Raising a lower bound a few operators at a time: 6 electrons in 5 orbitals of CrF(CO)₄⁻

CrF(CO)₄⁻, square pyramidal at the metal. Bond lengths in Å: C7–O8 1.15. We keep 6 electrons in 5 localized RHF/6-31G orbitals, and freeze the other 84. Filled in the mean field: 1 = π(C7–O8), 2 = π′(C7–O8), 3 = d(Cr). Empty: 4 = p(C5) + p(C7) − p(O8), 5 = π*(C7–O8).

Let a_p and b_p remove an up and a down electron from orbital p, and E_pq = a_p†a_q + b_p†b_q. Then H = Σ h_pq E_pq + ½ Σ (pq|rs) (E_pq E_rs − δ_qr E_ps) is defined by these rounded integrals, with h_pq = h_qp and (pq|rs) = (qp|rs) = (rs|pq). Any others are set to zero. That can drop small repulsion integrals, apart from their mean field, which we add to h. With that and the rounding, this H is only a model of the active space. Energies are in millihartree.
h11 = −2638, h22 = −2629, h33 = −1607, h44 = −1689, h55 = −1958, h13 = 18, h14 = −9, h15 = 256, h23 = 2, h24 = 265, h25 = 8, h34 = 3, h35 = 103, h45 = 2
(11|11) = 634, (11|22) = 582, (11|33) = 198, (11|44) = 393, (11|55) = 504, (22|22) = 644, (22|33) = 194, (22|44) = 408, (22|55) = 462, (33|33) = 561, (33|44) = 256, (33|55) = 276, (44|44) = 412, (44|55) = 427, (55|55) = 550
(12|12) = 28, (13|13) = 4, (14|14) = 10, (15|15) = 137, (24|24) = 100, (25|25) = 12, (34|34) = 2, (35|35) = 34, (45|45) = 17
(11|13) = 3, (11|14) = 3, (11|15) = −118, (11|24) = −105, (11|25) = −3, (11|35) = −54, (22|13) = 5, (22|14) = 3, (22|15) = −114, (22|24) = −134, (22|25) = −3, (22|34) = −2, (22|35) = −47, (33|13) = 12, (33|15) = 44, (33|24) = 35, (33|35) = 78, (44|13) = −10, (44|15) = 18, (44|24) = 8, (44|34) = −2, (44|35) = −34, (55|13) = −15, (55|15) = 24, (55|24) = −5, (55|34) = −2, (55|35) = −54
(12|14) = −8, (12|25) = −11, (12|34) = −2, (12|45) = 13, (13|15) = −19, (13|24) = −12, (13|35) = 8, (14|15) = −3, (14|23) = −2, (14|24) = −3, (14|25) = 11, (14|45) = 3, (15|24) = 95, (15|25) = 2, (15|35) = −3, (23|25) = −2, (24|25) = 2, (24|35) = 3, (25|45) = 2, (34|45) = −3

E₀ is the lowest energy of this finite-basis H for N↑ = 3 up and N↓ = 3 down electrons. Write u_p = a_p†a_p and d_p = b_p†b_p for the occupations. ⟨H⟩ is linear in the moments, the expectation values of normal-ordered products, which make up the reduced density matrices (RDMs). As H is real, we can take the state to be real, so that a product and its adjoint have the same moment. We also average every state over exchanging up and down, so that ⟨d1⟩ = ⟨u1⟩ and so on. Minimizing ⟨H⟩ over all values of the moments that meet a chosen set of necessary conditions is a semidefinite program, and gives a lower bound (the variational 2-RDM method, or bootstrap).

The N-representability conditions that we impose are:
- Sum rules: ⟨(N↑ − 3)X⟩ = ⟨(N↓ − 3)X⟩ = 0, where X is 1, a_p†a_q or b_p†b_q.
- Box bounds: a product of occupations has a moment between 0 and 1, and any other moment is within ±0.5.
- ⟨A†A⟩ ≥ 0 for each single operator A that is a product of one or two creators or annihilators.
- The square O†O has ⟨O†O⟩ ≥ 0 for every real combination O of the operators in a chosen basis, so that their moment matrix ⟨A†B⟩ is positive semidefinite. It has a block for each way of changing N↑ and N↓, up to exchanging them: a†a (with b†b and 1), a†b, aa, ba, a†a†, a†b†, a and a†. Complete blocks give the P (pair), Q (hole pair) and G (particle–hole) conditions.

This H is small enough to diagonalize, so we do that first. To make a trial state, we take the main kets of the exact lowest state, and optimize and round their amplitudes. This trial state, which we don't normalize, gives an upper bound. In its kets, pq creates the singlet pair a_p†b_q† + a_q†b_p†, and pp creates a_p†b_p†.
ψ = 500|11 22 33⟩ − 58|22 33 55⟩ − 39|11 33 44⟩ − 30|15 24 33⟩ + 15|11 24 33⟩ + 14|15 22 33⟩ − 13|11 22 55⟩ + 11|24 33 55⟩ + 9|15 33 44⟩ + 7|12 33 45⟩ − 5|11 33 55⟩ − 4|22 33 44⟩ − 3|11 24 35⟩ + 3|33 44 55⟩ − 2|11 24 55⟩ − |13 24 55⟩
Its energy is U ≈ −8125.908, and its correlation energy, counted from its first ket, is 49. The orbitals hold 1.95, 1.97, 2.00, 0.03 and 0.05 electrons. By the gap we mean U minus the lower bound, and by a gain or loss a rise or fall of the lower bound. We also solve with complete blocks beforehand, and use that bound and E₀ to judge our progress and decide when to stop.

We start from 35 operators, and add 16 by a quick search that, after each solve, takes the candidate with the highest estimated gain per operator. That gives this basis:
Complete blocks: a†a†, a†b†
Block a†a: u1, a1†a5, a2†a4, a3†a5, a4†a2, a4†a5, a5†a1, a5†a4, b1†b5, b2†b4, b2†b5, b4†b2, d4, b4†b5, b5†b1, d5
The bound is then −8137.12.

At each step we look for single operators or small groups that would rule out the current minimizer, and shortlist them, mainly by cheap estimates that use ψ. We try each candidate by solving again, and keep the one that raises the bound most per operator. Those that we show or work through are picked afterwards: the winner, and a sample that favours large gains and violations. Choices are made before rounding, and ties or very near ties are broken arbitrarily. Gains, losses and computed bounds follow from the rounded gaps, so a very small gain or loss shows as zero. Moments, matrix entries, weights and other diagnostics are each rounded from unrounded values, so they can disagree in the last digits, or show as zero when small. Numbers are computed in floating point unless they are called proved. Proved bounds are rounded outwards, and the windows between them come from the printed numbers, as do percentages. By the minimizer we mean the optimal moments, taken near their analytic centre if they aren't unique.

The dual solution is a certificate: it writes ⟨H⟩ as the bound plus nonnegative terms, such as weighted squares. A term's slack is its value in ψ, so the slacks add up to the gap and show where the bound, or ψ, falls short. In a tight certificate, an operator's square can therefore have a large weight only if the operator nearly annihilates ψ. A certificate's split into squares isn't unique, so squares that we quote in different places can come from different splits. If a square averages to −v at the minimizer, forcing it up to zero should raise the bound by about kv²/2, where k is its stiffness. A new operator often gains more than that, since it allows other squares too. One extra solve gives the stiffness of every square: 1/k = gᵀ(∇²Φ)⁻¹g, where g is the gradient of that average with respect to the independent moments, and Φ = −μ Σ log det is the interior-point solver's barrier, summed over the blocks and scalar inequalities, at the central path's point with μ = gap/200.

Step 1. The gap is 11.21. We try 29 candidates, and show 9.
Terms with most slack, taking at most one from each block: the square of a1†b1† + 0.88 a2†b2† + 0.85 a3†b3† + 0.74 a1†b5† + … with weight 27 has 2.2; the square of a1†a5 + 0.91 a2†a4 + 0.61 b1†b5 + 0.46 b2†b4 + … with weight 250 has 1.9.
The off-diagonal moments that lower the minimizer's energy most, relative to ψ, are ⟨a1†b1†b5a5⟩ = −0.138 (−0.110 in ψ; coefficient 274 in ⟨H⟩, counting every term with this moment), ⟨a2†b2†b4a4⟩ = −0.097 (−0.074 in ψ; coefficient 200 in ⟨H⟩) and ⟨d3a3†a5⟩ = −0.013 (−0.001 in ψ; coefficient 312 in ⟨H⟩).
add | lowest eigenvector of the enlarged matrix | eigenvalue −v | eigenvector's square in ψ | k | kv²/2 | gain
a1†a4 | 0.7 a1†a4 + 0.7 b4†b5 + 0.1 a4†a5 + 0.1 a5†a4 + … | −0.045 | 0.013 | 440 | 0.45 | 0.54
a3†a2 | 0.6 a3†a2 + 0.5 b2†b5 + 0.4 a4†a5 + 0.4 b4†b5 + … | −0.0052 | 0.011 | 12000 | 0.16 | 0.26
u3 | 0.5 b1†b5 + 0.4 a2†a4 − 0.4 u1 + 0.4 u3 + … | −0.0059 | 0.0027 | 44000 | 0.77 | 1.44
b1†b2 | 0.6 a5†a4 + 0.6 b4†b5 + 0.4 a4†a5 + 0.3 b1†b2 + … | −0.0035 | 0.018 | 15000 | 0.09 | 0.16
b1†b4 | 0.7 b1†b4 + 0.5 a5†a4 + 0.4 a4†a5 + 0.1 b4†b5 + … | −0.080 | 0.011 | 450 | 1.4 | 1.31
b2†b3 | 0.5 a4†a5 + 0.5 b2†b5 + 0.5 a5†a4 + 0.3 b2†b3 + … | −0.0017 | 0.018 | 31000 | 0.04 | 0.08
d3 | 0.5 a2†a4 + 0.4 b1†b5 − 0.4 u1 + 0.4 d3 + … | −0.0061 | 0.0027 | 48000 | 0.89 | 1.60
a1†b2, a5†b4 | 0.9 a5†b4 + 0.5 a1†b2 | −0.010 | 0.0018 | 36000 | 1.8 | 1.18
b1a1, b5a5 | b5a5 + 0.1 b1a1 | −0.019 | 0.0027 | 9400 | 1.7 | 1.17
We keep d3, which counts the down electrons in d(Cr). To see why u1 and d3 go together, note that u1|11 22 33⟩ = d3|11 22 33⟩. So this ket of ψ is annihilated by u1 − d3. Its square averages to 0.025 in ψ, against 1.0 for u1 alone. The new certificate has d3 in the square of a2†a4 + 0.68 b1†b5 − 0.41 u1 + 0.33 d3 + …, with weight 284.

Step 2. The gap is 9.61. We try 31 candidates, and show 8.
The minimizer has ⟨a3†b4†b5a4⟩ = 0.021 (0.000 in ψ; coefficient −12 in ⟨H⟩), ⟨u4⟩ = 0.024, ⟨u3u4⟩ = 0.021 and ⟨u4u5⟩ = 0.007. For O = b3†b4 − 0.7 a5†a4,
⟨O†O⟩ = [⟨u4⟩ − ⟨u3u4⟩] + 0.49[⟨u4⟩ − ⟨u4u5⟩] − 1.4⟨a3†b4†b5a4⟩ = 0.0030 + 0.0083 − 0.0294 = −0.0181, against 0.0062 in ψ.
Adding b3†b4 would give the enlarged matrix the lowest eigenvalue −0.019, whose eigenvector's square has stiffness 460, which suggests a gain of 0.08. It gains 0.11.
Other candidates:
add | eigenvector | −v | in ψ | k | kv²/2 | gain
a1†a2 | 0.7 a5†a4 + 0.5 a1†a2 + 0.5 b4†b5 − 0.3 b2†b5 + … | −0.010 | 0.0045 | 4300 | 0.22 | 0.23
a1†a4 | 0.7 a1†a4 + 0.7 b4†b5 + 0.1 a4†a5 + 0.08 a5†a4 + … | −0.061 | 0.013 | 350 | 0.65 | 0.98
b1†b4 | 0.7 b1†b4 + 0.5 a5†a4 + 0.5 a4†a5 + 0.1 b4†b5 + … | −0.095 | 0.011 | 370 | 1.7 | 1.37
b2†b1 | 0.6 b4†b5 + 0.6 b2†b1 + 0.4 a4†a5 + 0.3 a5†a4 + … | −0.015 | 0.0067 | 20000 | 2.3 | 1.24
d2 | 0.6 a1†a5 − 0.4 d2 + 0.3 d3 + 0.3 d5 + … | −0.0025 | 0.0017 | 49000 | 0.15 | 0.37
a1†b2, a5†b4 | 0.9 a5†b4 + 0.5 a1†b2 | −0.0081 | 0.0019 | 54000 | 1.8 | 1.00
a1†b4, a4†b5 | 0.7 a4†b5 − 0.7 a1†b4 | −0.065 | 0.012 | 340 | 0.72 | 0.51
We keep b1†b4. Since b1†b4 takes an electron from the nearly empty orbital 4, it nearly annihilates ψ, and its square averages to only 0.0045 there. The new certificate has b1†b4 in the square of b1†b5 + 0.89 a2†a4 + 0.74 a1†a5 − 0.35 b1†b4 + …, with weight 42.

Step 3. The gap is 8.24. We try 31 candidates, and show 13.
Slack in each block or other part of the certificate, leaving out any that rounds to zero: single operators 1.0, a†a 3.2, a†a† 0.5, a†b† 3.5.
(a) The minimizer has ⟨u3u5⟩ = 0.0268 (0.0239 in ψ) and ⟨a3†b3†b5a5⟩ = −0.047 (−0.025 in ψ; coefficient 68 in ⟨H⟩). For A = a3†a5, B = d4, C = d5 and D = b5†b3,
⟨A†A⟩ = ⟨u5⟩ − ⟨u3u5⟩ = 0.00341
⟨A†B⟩ = ⟨d4a3†a5⟩ = −0.00385, ⟨B†B⟩ = ⟨u4⟩ = 0.0256
⟨A†C⟩ = ⟨d5a3†a5⟩ = 0.00391, ⟨B†C⟩ = ⟨u4u5⟩ = 0.0084, ⟨C†C⟩ = ⟨u5⟩ = 0.0302
⟨A†D⟩ = ⟨a3†b3†b5a5⟩ = −0.0469, ⟨B†D⟩ = ⟨u4a3†a5⟩ = −0.006, ⟨C†D⟩ = ⟨a3†a5⟩ = −0.003, ⟨D†D⟩ = ⟨u3⟩ − ⟨u3u5⟩ = 0.97
So O = A + 0.2B − 0.2C + 0.05D has ⟨O†O⟩ = −0.00046, against 0.0020 in ψ.
Adding b5†b3 would give eigenvalue −0.0022 and stiffness 91000, so we expect 0.22. It gains 0.41.
(b) The minimizer has ⟨a4†b5†b4a5⟩ = −0.020 (0.002 in ψ; coefficient 34 in ⟨H⟩), ⟨a1†b4†b5a2⟩ = −0.015 (−0.003 in ψ; coefficient 52 in ⟨H⟩), ⟨u1⟩ = 0.972, ⟨u5⟩ = 0.030, ⟨u1u2⟩ = 0.953, ⟨u4u5⟩ = 0.008 and ⟨a1†a4†a5a2⟩ = −0.019. For O = b2†b1 + b4†b5 + 0.9 a4†a5,
⟨O†O⟩ = [⟨u1⟩ − ⟨u1u2⟩] + 1.81[⟨u5⟩ − ⟨u4u5⟩] + 2⟨a1†a4†a5a2⟩ + 1.8⟨a1†b4†b5a2⟩ + 1.8⟨a4†b5†b4a5⟩ = 0.019 + 0.040 − 0.038 − 0.027 − 0.036 = −0.042, against 0.018 in ψ.
Adding b2†b1 would give eigenvalue −0.019 and stiffness 21000, so we expect 3.8. It gains 1.70.
Gains from other candidates: the constant → 0.55; a3†a4 → 0.25; u5 → 0.91; b1†b2 → 0.54; d2 → 0.62; b3†b4 → 0.33; b4†b1 → 0.09; b4†b3 → 0.07; a1†b2 and a5†b4 → 1.20; a3†b4 and a4†b5 → 0.20; b1a1 and b5a5 → 0.99.
We keep b2†b1, which moves an electron from π(C7–O8) to π′(C7–O8). Since b2†b1 puts an electron into the nearly full π′(C7–O8), it nearly annihilates ψ, and its square averages to only 0.013 there. The new certificate has b2†b1 in the square of b2†b1 + 0.49 b4†b5 + 0.39 a4†a5 − 0.04 b2†b4 + …, with weight 82, and its cross terms with b2†b1 supply 6.5 of the coefficient 12 of ⟨u2a1†a4⟩ in ⟨H⟩.

Step 4. The gap is 6.54. We try 30 candidates, and show 9.
The minimizer has ⟨u5d5⟩ = 0.000 (0.015 in ψ), ⟨u1d1⟩ = 0.97 and ⟨a1†b1†b5a5⟩ = −0.121. For O = b5a5 + 0.1 b1a1,
⟨O†O⟩ = ⟨u5d5⟩ + 0.01⟨u1d1⟩ + 0.2⟨a1†b1†b5a5⟩ = 0.0000 + 0.0097 − 0.0242 = −0.0145, against 0.0022 in ψ.
Adding b1a1 and b5a5 would give eigenvalue −0.014 and stiffness 13000, so we expect 1.3. They gain 0.92.
Other candidates:
add | eigenvector | −v | in ψ | k | kv²/2 | gain
a2†a1 | 0.5 b2†b1 + 0.5 a2†a1 + 0.5 a4†a5 + 0.5 b4†b5 + … | −0.0060 | 0.00067 | 9800 | 0.18 | 0.25
a3†a2 | 0.8 a3†a2 + 0.5 b2†b5 + 0.2 b4†b5 + 0.2 b2†b1 + … | −0.0037 | 0.0022 | 23000 | 0.16 | 0.20
a3†a4 | 0.7 a3†a4 − 0.7 b4†b5 − 0.2 b2†b1 + 0.1 b2†b5 + … | −0.042 | 0.0051 | 360 | 0.32 | 0.26
u4 | 0.5 u4 − 0.5 d5 + 0.5 a3†a5 + 0.3 b1†b5 + … | −0.0089 | 0.0066 | 12000 | 0.48 | 0.81
u5 | 0.6 u5 − 0.5 d4 − 0.3 d3 + 0.3 u1 + … | −0.0093 | 0.0067 | 12000 | 0.52 | 0.97
d2 | 0.6 a1†a5 − 0.4 d2 + 0.3 a2†a4 + 0.3 d3 + … | −0.0031 | 0.00093 | 71000 | 0.34 | 0.62
b3†b4 | 0.7 b3†b4 − 0.6 a4†a5 − 0.3 a5†a4 − 0.1 b2†b1 + … | −0.044 | 0.0083 | 390 | 0.38 | 0.37
a1†b2, a5†b4 | 0.9 a5†b4 + 0.5 a1†b2 | −0.0083 | 0.0016 | 72000 | 2.5 | 1.13
We keep u5, which counts the up electrons in π*(C7–O8).

Step 5. The gap is 5.57. We try 30 candidates, and show 8.
Slack by part: a†a 2.9, a†a† 0.5, a†b† 2.2.
The minimizer has ⟨a2†b5†b2a5⟩ = −0.012 (−0.002 in ψ; coefficient 24 in ⟨H⟩), ⟨a1†b5†b2a4⟩ = −0.009 (−0.001 in ψ; coefficient 44 in ⟨H⟩), ⟨u4⟩ = 0.021, ⟨u5⟩ = 0.029, ⟨u1u4⟩ = 0.017, ⟨u2u5⟩ = 0.022 and ⟨a1†a5†a4a2⟩ = 0. For O = a2†a5 + 0.8 b2†b5 + 0.7 b1†b4,
⟨O†O⟩ = 1.64[⟨u5⟩ − ⟨u2u5⟩] + 0.49[⟨u4⟩ − ⟨u1u4⟩] + 1.6⟨a2†b5†b2a5⟩ + 1.4⟨a1†b5†b2a4⟩ − 1.12⟨a1†a5†a4a2⟩ = 0.0115 + 0.0020 − 0.0192 − 0.0126 + 0.0000 = −0.0183, against 0.0060 in ψ.
Adding a2†a5 would give eigenvalue −0.0095 and stiffness 6800, so we expect 0.31. It gains 0.23.
Other candidates:
add | eigenvector | −v | in ψ | k | kv²/2 | gain
u2 | 0.5 b1†b5 + 0.4 a1†a5 − 0.4 u2 + 0.4 b2†b4 + … | −0.0030 | 0.0022 | 83000 | 0.37 | 0.70
a3†a4 | 0.7 a3†a4 − 0.6 b4†b5 − 0.2 b2†b1 + 0.1 b2†b5 + … | −0.027 | 0.0040 | 450 | 0.16 | 0.17
b1†b3 | 0.9 b2†b4 + 0.2 a2†a4 − 0.2 b1†b3 + 0.2 u5 + … | −0.0013 | 0.0026 | 99000 | 0.08 | 0.15
d2 | 0.5 d2 + 0.4 d4 − 0.4 a1†a5 − 0.4 u5 + … | −0.0051 | 0.0014 | 57000 | 0.74 | 0.86
b3†b4 | 0.7 b3†b4 − 0.5 a4†a5 − 0.4 a5†a4 − 0.2 b2†b1 + … | −0.033 | 0.0072 | 460 | 0.25 | 0.27
a1†b2, a5†b4 | 0.8 a5†b4 + 0.5 a1†b2 | −0.0044 | 0.0014 | 39000 | 0.38 | 0.40
b1a1, b3a3, b5a5 | b5a5 + 0.1 b1a1 + 0.05 b3a3 | −0.0087 | 0.0021 | 9600 | 0.36 | 0.44
We keep d2, which counts the down electrons in π′(C7–O8). Note that d2|11 22 33⟩ = d3|11 22 33⟩. So this ket of ψ is annihilated by d2 − d3. Its square averages to 0.018 in ψ, against 1.0 for d2 alone. The new certificate has d2 in the square of a1†a5 − 0.97 d2 + 0.76 a2†a4 + 0.62 d3 + …, with weight 77.

Step 6. The gap is 4.71. We try 30 candidates, and show 7.
Terms with most slack: the square of a2†a4 + 0.9 a1†a5 + 0.62 b1†b5 + 0.39 d3 + … with weight 335 has 1.1; the square of a3†b3† + 0.69 a2†b2† + 0.66 a1†b1† − 0.22 a1†b2† + … with weight 154 has 0.6.
The minimizer has ⟨a1†b4†b1a4⟩ = −0.0139 (−0.002 in ψ; coefficient 20 in ⟨H⟩) and ⟨u1d4⟩ = 0.0092. For O = b4a1 + b1a4,
⟨O†O⟩ = 2⟨u1d4⟩ + 2⟨a1†b4†b1a4⟩ = 0.0184 − 0.0278 = −0.0094, against 0.018 in ψ.
Adding b4a1 and b1a4 would give eigenvalue −0.0047 and stiffness 5500, so we expect 0.06. They gain 0.04.
Other candidates:
add | eigenvector | −v | in ψ | k | kv²/2 | gain
a3†a2 | 0.8 a3†a2 + 0.4 b2†b1 + 0.3 b2†b5 + 0.3 b4†b5 + … | −0.0032 | 0.0011 | 33000 | 0.17 | 0.19
u4 | 0.5 a3†a5 + 0.4 u4 + 0.4 b2†b4 + 0.4 b1†b5 + … | −0.0024 | 0.0022 | 38000 | 0.11 | 0.35
b2†b3 | 0.6 b2†b5 + 0.5 a5†a4 + 0.4 b2†b1 + 0.3 b2†b3 + … | −0.0023 | 0.0071 | 5600 | 0.01 | 0.15
b3†b4 | 0.7 b3†b4 − 0.5 a4†a5 − 0.4 a5†a4 − 0.2 b2†b1 + … | −0.027 | 0.0073 | 530 | 0.19 | 0.25
b5†b3 | 0.8 a3†a5 + 0.4 a2†a4 + 0.4 b2†b4 + 0.05 b5†b3 + … | −0.0022 | 0.0016 | 94000 | 0.23 | 0.41
a3†b5, a5†b3 | a3†b5 − 0.05 a5†b3 | −0.0015 | 0.00044 | 110000 | 0.12 | 0.18
We keep b5†b3, which moves an electron from d(Cr) to π*(C7–O8). Note that a3†a5|11 22 55⟩ = b5†b3|11 22 33⟩. These kets have amplitudes −13 and 500 in ψ, so they cancel in a3†a5 + 0.026 b5†b3. Its square averages to 0.00011 in ψ, against 0.00075 for a3†a5 alone.

Step 7. The gap is 4.30. We try 31 candidates, and show 8.
The minimizer has ⟨a3†b5†b4a4⟩ = 0.037 (0.00 in ψ; coefficient −12 in ⟨H⟩), ⟨u3d5⟩ = 0.027 and ⟨u4d4⟩ = 0.011. For O = b4a4 − 0.8 b3a5,
⟨O†O⟩ = ⟨u4d4⟩ + 0.64⟨u3d5⟩ − 1.6⟨a3†b5†b4a4⟩ = 0.011 + 0.017 − 0.059 = −0.031, against 0.022 in ψ.
Adding b4a4 and b3a5 would give eigenvalue −0.019 and stiffness 540, so we expect 0.10. They gain 0.08.
Other candidates:
add | eigenvector | −v | in ψ | k | kv²/2 | gain
a1†a4 | 0.7 a1†a4 + 0.6 b1†b4 + 0.3 b2†b5 + 0.1 b2†b1 + … | −0.013 | 0.0022 | 6700 | 0.57 | 0.34
a3†a4 | 0.7 a3†a4 − 0.6 b4†b5 − 0.2 b2†b1 + 0.1 b2†b5 + … | −0.029 | 0.0045 | 570 | 0.24 | 0.23
u4 | 0.6 a3†a5 + 0.4 u4 + 0.3 b2†b4 + 0.3 b1†b5 + … | −0.0024 | 0.0017 | 43000 | 0.12 | 0.32
b2†b3 | 0.7 b2†b1 + 0.5 b2†b5 + 0.3 a5†a4 + 0.3 b2†b3 + … | −0.0011 | 0.0044 | 43000 | 0.03 | 0.09
b3†b4 | 0.7 b3†b4 − 0.5 a4†a5 − 0.4 a5†a4 − 0.2 b2†b1 + … | −0.035 | 0.0076 | 570 | 0.35 | 0.33
a3†b4, a4†b5 | 0.8 a3†b4 + 0.6 a4†b5 | −0.029 | 0.0074 | 530 | 0.22 | 0.18
b2a2, b5a3, b4a4 | 0.8 b4a4 − 0.6 b5a3 + 0.07 b2a2 | −0.024 | 0.0088 | 590 | 0.17 | 0.15
We keep a1†a4.

Step 8. The gap is 3.96. We try 29 candidates, and show 11.
The minimizer has ⟨u4a3†a5⟩ = −0.005 (0.000 in ψ; coefficient −124 in ⟨H⟩) and ⟨u3u5⟩ = 0.0255 (0.0239 in ψ). For A = a3†a5, B = u4 and C = b5†b3,
⟨A†A⟩ = ⟨u5⟩ − ⟨u3u5⟩ = 0.00239
⟨A†B⟩ = ⟨u4a3†a5⟩ = −0.0053, ⟨B†B⟩ = ⟨u4⟩ = 0.0190
⟨A†C⟩ = ⟨a3†b3†b5a5⟩ = −0.0378, ⟨B†C⟩ = ⟨d4a3†a5⟩ = −0.002, ⟨C†C⟩ = ⟨u3⟩ − ⟨u3u5⟩ = 0.97
So O = A + 0.3B + 0.04C has ⟨O†O⟩ = −0.00060, against 0.0016 in ψ.
Adding u4 would give eigenvalue −0.0020 and stiffness 57000, so we expect 0.11. It gains 0.32.
Other candidates:
add | eigenvector | −v | in ψ | k | kv²/2 | gain
a1†a3 | 0.8 a2†a4 + 0.3 b2†b4 − 0.2 a1†a3 + 0.2 b1†b5 + … | −0.0016 | 0.0019 | 160000 | 0.20 | 0.27
a2†a1 | 0.5 a2†a1 + 0.5 a4†a5 + 0.4 b4†b5 − 0.4 b2†b5 + … | −0.0018 | 0.0018 | 7000 | 0.01 | 0.03
a3†a4 | 0.7 a3†a4 − 0.6 b4†b5 − 0.2 b2†b1 + 0.08 b2†b5 + … | −0.029 | 0.0043 | 590 | 0.25 | 0.22
b2†b3 | 0.6 b2†b5 + 0.5 b2†b1 + 0.3 b1†b4 + 0.3 b2†b3 + … | −0.0011 | 0.0039 | 40000 | 0.02 | 0.10
b3†b2 | 0.7 b3†b2 + 0.5 a1†a4 + 0.3 b1†b4 + 0.3 b2†b5 + … | −0.0014 | 0.0018 | 62000 | 0.06 | 0.09
b3†b4 | 0.8 b3†b4 − 0.5 a4†a5 − 0.3 a5†a4 − 0.08 b2†b1 + … | −0.033 | 0.0069 | 560 | 0.30 | 0.33
b5†b2 | 0.7 b1†b4 + 0.4 a5†a4 − 0.3 a1†a4 − 0.05 b5†b2 + … | −0.0010 | 0.0027 | 18000 | 0.01 | 0.03
a3†b4, a4†b5 | 0.8 a3†b4 + 0.6 a4†b5 | −0.028 | 0.0073 | 540 | 0.21 | 0.17
b2a2, b5a3, b4a4 | 0.8 b4a4 − 0.6 b5a3 + 0.07 b2a2 | −0.023 | 0.0088 | 590 | 0.16 | 0.14
b5a3, b4a4, b3a5 | 0.8 b4a4 − 0.5 b5a3 − 0.5 b3a5 | −0.033 | 0.014 | 280 | 0.15 | 0.12
We keep b3†b4.

Step 9. The gap is 3.63. We try 31 candidates, and show 6.
Slack by part: a†a 1.73, a†a† 0.40, a†b† 1.50.
add | eigenvector | −v | in ψ | k | kv²/2 | gain
a1†a3 | 0.8 a2†a4 + 0.4 b2†b4 − 0.2 a1†a3 + 0.2 d4 + … | −0.0014 | 0.0017 | 160000 | 0.16 | 0.23
a2†a5 | 0.6 a2†a5 + 0.5 b2†b5 + 0.4 b1†b4 − 0.3 b4†b5 + … | −0.0035 | 0.0019 | 3400 | 0.02 | 0.06
a4†a1 | 0.6 b1†b4 + 0.6 b2†b5 − 0.4 b3†b4 + 0.06 a4†a1 + … | −0.0028 | 0.0048 | 16000 | 0.06 | 0.14
u4 | 0.6 a3†a5 + 0.4 u4 + 0.4 b1†b5 + 0.3 b2†b4 + … | −0.0017 | 0.0013 | 61000 | 0.09 | 0.34
b1†b2 | 0.6 b3†b4 + 0.4 b1†b4 + 0.4 b2†b1 + 0.3 b1†b2 + … | −0.0010 | 0.0022 | 41000 | 0.02 | 0.04
a1†b2, a5†b4 | 0.8 a5†b4 + 0.6 a1†b2 | −0.00072 | 0.0013 | 130000 | 0.03 | 0.06
We keep u4.

Step 10. The gap is 3.29. We try 31 candidates, and show 10.
Terms with most slack: the square of b1†b5 + 0.68 b2†b4 + 0.63 a2†a4 + 0.61 a1†a5 + … with weight 311 has 0.8; the square of a2†b2† + 0.92 a1†b1† + 0.51 a3†b3† − 0.19 a2†b4† + … with weight 141 has 0.44.
Off the diagonal, the energy is lowered most by ⟨a2†b2†b4a4⟩ = −0.090 (−0.074 in ψ; coefficient 200 in ⟨H⟩), ⟨a1†b1†b5a5⟩ = −0.121 (−0.110 in ψ; coefficient 274 in ⟨H⟩) and ⟨d2a2†a4⟩ = 0.0262 (0.0228 in ψ; coefficient −536 in ⟨H⟩).
add | eigenvector | −v | in ψ | k | kv²/2 | gain
a1†a2 | 0.5 a5†a4 + 0.5 a1†a2 − 0.4 b2†b1 + 0.3 a1†a4 + … | −0.0027 | 0.0015 | 8300 | 0.03 | 0.04
a1†a3 | 0.8 a2†a4 + 0.4 b2†b4 − 0.2 u1 − 0.2 a1†a3 + … | −0.00075 | 0.0012 | 250000 | 0.07 | 0.16
a2†a5 | 0.6 a2†a5 + 0.6 b2†b5 − 0.3 b4†b5 + 0.3 b1†b4 + … | −0.0034 | 0.0018 | 3600 | 0.02 | 0.04
a3†a1 | 0.6 a3†a1 − 0.5 a2†a4 − 0.4 a1†a5 − 0.3 b1†b5 + … | −0.00066 | 0.0011 | 270000 | 0.06 | 0.17
a5†a2 | 0.6 b3†b4 + 0.5 a1†a4 − 0.3 b2†b1 − 0.05 a5†a2 + … | −0.0014 | 0.0017 | 24000 | 0.02 | 0.07
d1 | 0.6 a3†a5 + 0.4 a1†a5 − 0.4 b1†b5 − 0.3 d1 + … | −0.00016 | 0.00049 | 240000 | <0.01 | 0.01
b1†b3 | 0.8 b2†b4 + 0.4 a2†a4 + 0.2 d3 − 0.2 b1†b3 + … | −0.00075 | 0.0013 | 240000 | 0.07 | 0.17
b3†b1 | 0.6 b3†b1 − 0.4 b2†b4 − 0.4 b1†b5 − 0.3 a2†a4 + … | −0.00075 | 0.0010 | 170000 | 0.05 | 0.22
b5†b2 | 0.5 b1†b4 + 0.5 b2†b1 + 0.3 b4†b5 − 0.04 b5†b2 + … | −0.00044 | 0.0019 | 86000 | 0.01 | 0.04
a3†b5, a5†b3 | a3†b5 − 0.03 a5†b3 | −0.00020 | 0.00010 | 120000 | <0.01 | 0.00
We keep b3†b1, which moves an electron from π(C7–O8) to d(Cr).

Step 11. The gap is 3.07. We try 31 candidates, and show 9.
add | eigenvector | −v | in ψ | k | kv²/2 | gain
a1†a2 | 0.5 a5†a4 + 0.5 a1†a2 − 0.4 b2†b1 + 0.4 b2†b5 + … | −0.0031 | 0.0014 | 7400 | 0.04 | 0.04
a2†a1 | 0.5 a2†a1 − 0.5 b2†b5 + 0.5 a4†a5 + 0.3 b4†b5 + … | −0.0021 | 0.0020 | 6100 | 0.01 | 0.02
a2†a5 | 0.6 a2†a5 + 0.6 b2†b5 − 0.3 b4†b5 − 0.2 a4†a5 + … | −0.0040 | 0.0020 | 3200 | 0.03 | 0.05
a4†a1 | 0.7 b2†b5 + 0.5 b1†b4 + 0.3 a1†a4 + 0.05 a4†a1 + … | −0.0021 | 0.0048 | 19000 | 0.04 | 0.11
a4†a1, a5†a2, b4†b1 | 0.8 b2†b5 − 0.4 a1†a4 + 0.4 b1†b4 + 0.3 a5†a4 + … | −0.0051 | 0.0029 | 9200 | 0.12 | 0.42
a4†a1, a5†a2, b4†b1, b5†b2 | 0.6 b2†b5 + 0.5 b1†b4 − 0.5 a1†a4 + 0.3 a5†a4 + … | −0.0067 | 0.0024 | 11000 | 0.25 | 0.63
a5†a2 | 0.5 a1†a4 − 0.5 b2†b5 + 0.5 b3†b4 − 0.05 a5†a2 + … | −0.0016 | 0.0022 | 16000 | 0.02 | 0.07
a3†b5, a5†b3 | a3†b5 − 0.04 a5†b3 | −0.00072 | 0.00013 | 120000 | 0.03 | 0.03
b1a1, b2a2, b4a4, b5a5 | 0.7 b5a5 + 0.7 b4a4 + 0.1 b1a1 + 0.09 b2a2 | −0.0055 | 0.0026 | 3000 | 0.05 | 0.06
We keep a4†a1, a5†a2, b4†b1 and b5†b2.

Step 12. The gap is 2.435. We try 27 candidates, and show 10.
Slack by part: a†a 1.67, a†a† 0.23, a†b† 0.54.
Terms with most slack: the square of b1†b5 + 0.72 a2†a4 + 0.58 a1†a5 + 0.55 b2†b4 + … with weight 333 has 0.8; the square of a3†b3† + 0.44 a2†b2† + 0.29 a1†b1† + 0.19 a3†b5† + … with weight 330 has 0.19.
add | eigenvector | −v | in ψ | k | kv²/2 | gain
a1†a2 | 0.6 a5†a4 + 0.4 a1†a2 + 0.4 b2†b1 + 0.4 b4†b5 + … | −0.0012 | 0.0013 | 9100 | 0.007 | 0.023
a2†a1 | 0.5 b3†b4 − 0.5 a2†a1 − 0.5 a4†a5 − 0.3 b4†b5 + … | −0.0028 | 0.00067 | 11000 | 0.043 | 0.077
u2 | 0.6 a1†a5 − 0.3 u2 + 0.3 d5 + 0.2 a3†a5 + … | −0.00014 | 0.00048 | 760000 | 0.007 | 0.020
a2†a3 | 0.8 b2†b5 + 0.5 b1†b4 + 0.2 b3†b4 − 0.1 a2†a3 + … | −0.00016 | 0.00093 | 220000 | 0.003 | 0.015
a2†a5 | 0.7 a2†a5 + 0.7 b2†b5 − 0.2 a4†a5 − 0.2 b4†b5 + … | −0.0035 | 0.00053 | 5600 | 0.034 | 0.178
u3 | 0.6 b1†b5 + 0.4 u3 − 0.3 a3†a5 + 0.3 a2†a4 + … | −0.00012 | 0.00058 | 640000 | 0.005 | 0.026
b1†b2 | 0.6 b1†b4 + 0.5 b2†b5 + 0.4 b3†b4 + 0.2 b1†b2 + … | −0.00085 | 0.00080 | 53000 | 0.019 | 0.161
b5†b4 | 0.6 b1†b4 + 0.5 b2†b5 + 0.5 b3†b4 − 0.3 b5†b4 + … | −0.00069 | 0.0010 | 48000 | 0.011 | 0.144
a2†b1, a3†b4, a4†b5 | 0.7 a3†b4 + 0.5 a2†b1 + 0.5 a4†b5 | −0.0019 | 0.0011 | 5300 | 0.010 | 0.010
b1a1, b3a3, b5a5 | b5a5 + 0.1 b1a1 + 0.04 b3a3 | −0.0015 | 0.0017 | 14000 | 0.016 | 0.017
We keep a2†a5, which moves an electron from π*(C7–O8) to π′(C7–O8). Note that a2†a5|15 24 33⟩ = −a4†a1|11 22 33⟩. These kets have amplitudes −30 and 500 in ψ, so they cancel in a2†a5 − 0.06 a4†a1. Its square averages to 0.0013 in ψ, against 0.0046 for a2†a5 alone. The new certificate has a2†a5 in the square of a1†a4 + 0.92 a2†a5 − 0.26 a5†a4 − 0.05 a4†a1 + …, with weight 192.

Step 13. The gap is 2.257. We try 26 candidates, and show 7.
add | eigenvector | −v | in ψ | k | kv²/2 | gain
a1†a2 | 0.6 b3†b4 − 0.6 a5†a4 − 0.5 a1†a2 − 0.2 a2†a5 + … | −0.0025 | 0.00060 | 4100 | 0.013 | 0.034
a1†a3 | 0.6 b2†b4 + 0.5 b3†b1 + 0.5 a2†a4 − 0.2 a1†a3 + … | −0.00080 | 0.00090 | 160000 | 0.051 | 0.076
a3†a4, b1†b2, b5†b4 | 0.6 a3†a4 − 0.5 b5†b4 − 0.5 b1†b2 − 0.3 a5†a4 + … | −0.0036 | 0.0012 | 5000 | 0.032 | 0.192
d1 | 0.6 a1†a5 − 0.5 b1†b5 − 0.4 d1 + 0.3 u1 + … | −0.00019 | 0.00030 | 250000 | 0.005 | 0.019
b1†b3 | 0.7 a2†a4 + 0.6 b2†b4 + 0.2 d3 − 0.1 b1†b3 + … | −0.00048 | 0.0010 | 260000 | 0.030 | 0.086
a1†b1, a1†b5, a5†b1 | 0.9 a1†b5 + 0.4 a1†b1 − 0.1 a5†b1 | −0.0010 | 0.00031 | 50000 | 0.025 | 0.026
b1a1, b3a3, b5a5 | b5a5 + 0.1 b1a1 + 0.04 b3a3 | −0.0020 | 0.0017 | 13000 | 0.026 | 0.033
We keep b1†b3, which moves an electron from d(Cr) to π(C7–O8).

Step 14. The gap is 2.171. We try 36 candidates, and show 10.
add | eigenvector | −v | in ψ | k | kv²/2 | gain
a1†a2 | 0.6 b3†b4 − 0.6 a5†a4 − 0.5 a1†a2 − 0.2 a2†a5 + … | −0.0024 | 0.00071 | 4400 | 0.013 | 0.037
a2†a1 | 0.5 a2†a1 − 0.5 b3†b4 + 0.5 a4†a5 + 0.3 b4†b5 + … | −0.0015 | 0.00080 | 16000 | 0.018 | 0.045
a3†a4, b1†b2, b5†b4 | 0.6 a3†a4 − 0.5 b5†b4 − 0.4 b1†b2 − 0.3 b2†b1 + … | −0.0035 | 0.0011 | 7600 | 0.047 | 0.192
a5†a3 | 0.6 a2†a4 + 0.5 b2†b4 + 0.2 b1†b5 + 0.011 a5†a3 + … | −0.00010 | 0.00062 | 2400000 | 0.012 | 0.037
b1†b2 | 0.7 b1†b4 + 0.4 b2†b5 + 0.3 b2†b1 + 0.2 b1†b2 + … | −0.00046 | 0.00051 | 210000 | 0.022 | 0.057
b5†b4 | 0.6 b1†b4 − 0.5 a2†a5 + 0.4 b2†b5 − 0.2 b5†b4 + … | −0.00025 | 0.00027 | 130000 | 0.004 | 0.010
a1†b1, a1†b5, a5†b1 | 0.9 a1†b5 + 0.4 a1†b1 − 0.1 a5†b1 | −0.0010 | 0.00030 | 48000 | 0.024 | 0.024
a3†b5, a5†b3 | a3†b5 − 0.04 a5†b3 | −0.00034 | 0.00027 | 100000 | 0.006 | 0.004
b1a1, b3a3, b5a5 | b5a5 + 0.1 b1a1 + 0.04 b3a3 | −0.0020 | 0.0017 | 13000 | 0.026 | 0.029
b1a1, b5a5 | b5a5 + 0.1 b1a1 | −0.00046 | 0.0021 | 13000 | 0.001 | 0.002
We keep a3†a4, b1†b2 and b5†b4. The new certificate has b1†b2 in the square of b2†b5 + 0.9 b1†b4 + 0.59 b2†b1 + 0.48 b1†b2 + …, with weight 139, and its cross terms with b1†b2 supply −119 of the coefficient −388 of ⟨u1a2†a4⟩ in ⟨H⟩.

Step 15. The gap is 1.979. We try 32 candidates, and show 4.
Gains from some candidates: the constant → 0.041; a1†b1, a1†b5 and a5†b1 → 0.053; b1a1, b3a3 and b5a5 → 0.056; b1a1, b1a5 and b5a5 → 0.046.
A larger group can help where its members can't. So when progress is slow, we may also add many of a block's operators at once, and repeatedly drop those that the certificate needs least. Of the groups along the way that are small enough for one step (never over 14) and keep over 15% of the gain that the pruning starts with, we take the one that gains most per operator. Blocks that are hardly violated or lack fewer than four operators are left out. A dash means that the operators added gain too little to be worth pruning, or that pruning left no such group.
block | lowest eigenvalue if complete | missing operators | gain from all | group left by pruning | its gain | per operator
a†a | −0.00075 | 16 | 0.161 | 1, a5†a3, d1 | 0.072 | 0.024
a†b | −0.0034 | 25 | 0.179 | a1†b1, a1†b5, a4†b2, a5†b1 | 0.089 | 0.022
ba | −0.0073 | 25 | 0.252 | b1a1, b3a3, b1a5, b5a5 | 0.168 | 0.042
We keep b1a1, b3a3, b1a5 and b5a5.

In tables, O combines the new operators, and perhaps some already in the basis, so that its square has a negative average at the minimizer.

Steps 16 and 17, showing only what we keep:
step | gap | add | O | ⟨O†O⟩ | in ψ | gain
16 | 1.811 | u2 | (no short one found with round coefficients and a sizeable violation) | – | – | 0.049
17 | 1.762 | a5†a3 | (no short one found with round coefficients and a sizeable violation) | – | – | 0.033

With 25 operators added, the bound is −8127.637 and the gap is 1.729. We stop here, after trying one more step and undoing it, because its best candidate, a1†a2, would gain only 0.023. Adding many operators at once and pruning them gives no better small group.

To judge what completing one block would gain, we can add up kv²/2 over the negative eigenvectors that it would have at the last minimizer:
block | lowest eigenvalue | Σ kv²/2 | gain
a†a | −0.00094 | 0.046 | 0.090
a†b | −0.0018 | 0.039 | 0.089
aa | 0.0006 | 0 | 0.000
ba | −0.0040 | 0.034 | 0.093
Completing every block, which gives all of P, Q and G, would leave a gap of 1.194. Adding the T1 and T2 conditions as well, ⟨O†O + OO†⟩ ≥ 0 for every cubic O, would leave 0.140.

A cheaper search takes the candidate with the highest score per operator at each step, without trying the others. Let −v be the lowest eigenvalue that the candidate's block would have at the minimizer, and s the average in ψ of that eigenvector's square. From the same start, each score picks up to 14 operators, and stops sooner if it finds no candidate that fits. These are its picks, and the gap after each:
By the violation v: b1†b4 → 9.90; b3†b4 → 9.04; b2†b1 → 7.13; a2†a5 → 6.93; b1a1 and b5a5 → 5.88; a1†a4 → 5.62; b5†b4 → 5.61; b2a2 and b4a4 → 5.41; a1†a2 → 5.19; d2 → 4.73; a3†a4 → 4.66; b5†b3 → 4.18.
By the relative violation v/(v + s): b1†b4 → 9.90; b3†b4 → 9.04; a1†a4 → 8.28; a2†a5 → 7.87; u3 → 6.65; u2 → 5.75; u4 → 4.83; d1 → 4.60; b5†b3 → 4.11; b2†b1 → 3.28; a1†a2 → 3.25; b3†b5 → 3.22; a5†a2 → 3.15; b5†b2 → 2.934.
By their product v²/(v + s): b1†b4 → 9.90; b3†b4 → 9.04; b2†b1 → 7.13; a2†a5 → 6.93; b1a1 and b5a5 → 5.88; a1†a4 → 5.62; b3†b5 → 5.45; b2a2 and b4a4 → 5.28; d2 → 4.91; d3 → 4.16; a5†a2 and b5†b2 → 3.86.
The search above left 2.435 after 14 operators.

The sum-of-squares certificate for the conditions that we chose, rounded to rational numbers and verified in exact arithmetic, proves E₀ ≥ −8127.638. These are some of its main squares:
weight | operator | slack
404 | b1†b5 + 0.67 a2†a4 + 0.44 a1†a5 + 0.43 d3 + … | 0.68
284 | b2†b4 − 0.53 a1†a5 − 0.19 u2 + 0.19 d2 + … | 0.10
223 | b1†b4 + 0.83 b2†b5 + 0.39 b1†b2 + 0.33 b2†b1 + … | 0.14
177 | a1†b1† − 0.2 a1†b5† − 0.2 a5†b1† + 0.12 a3†b5† + … | 0.01
124 | b5a5 + 0.36 b1a5 + 0.11 b1a1 + 0.04 b3a3 | 0.06
117 | a2†a4 + 0.47 a1†a5 − 0.33 a1†a4 + 0.26 d3 + … | 0.08
Note that b5a5|22 33 55⟩ = b1a1|11 22 33⟩. These kets have amplitudes −58 and 500 in ψ, so they cancel in b5a5 + 0.12 b1a1. Its square averages to 0.0021 in ψ, against 0.015 for b5a5 alone.

With the trial state, we have proved −8127.638 ≤ E₀ ≤ −8125.908, a window of 1.730, or 3.5% of ψ's correlation energy. Our earlier diagonalization gave E₀ ≈ −8126.024, so the lower bound is off by 1.614 and the upper by 0.116.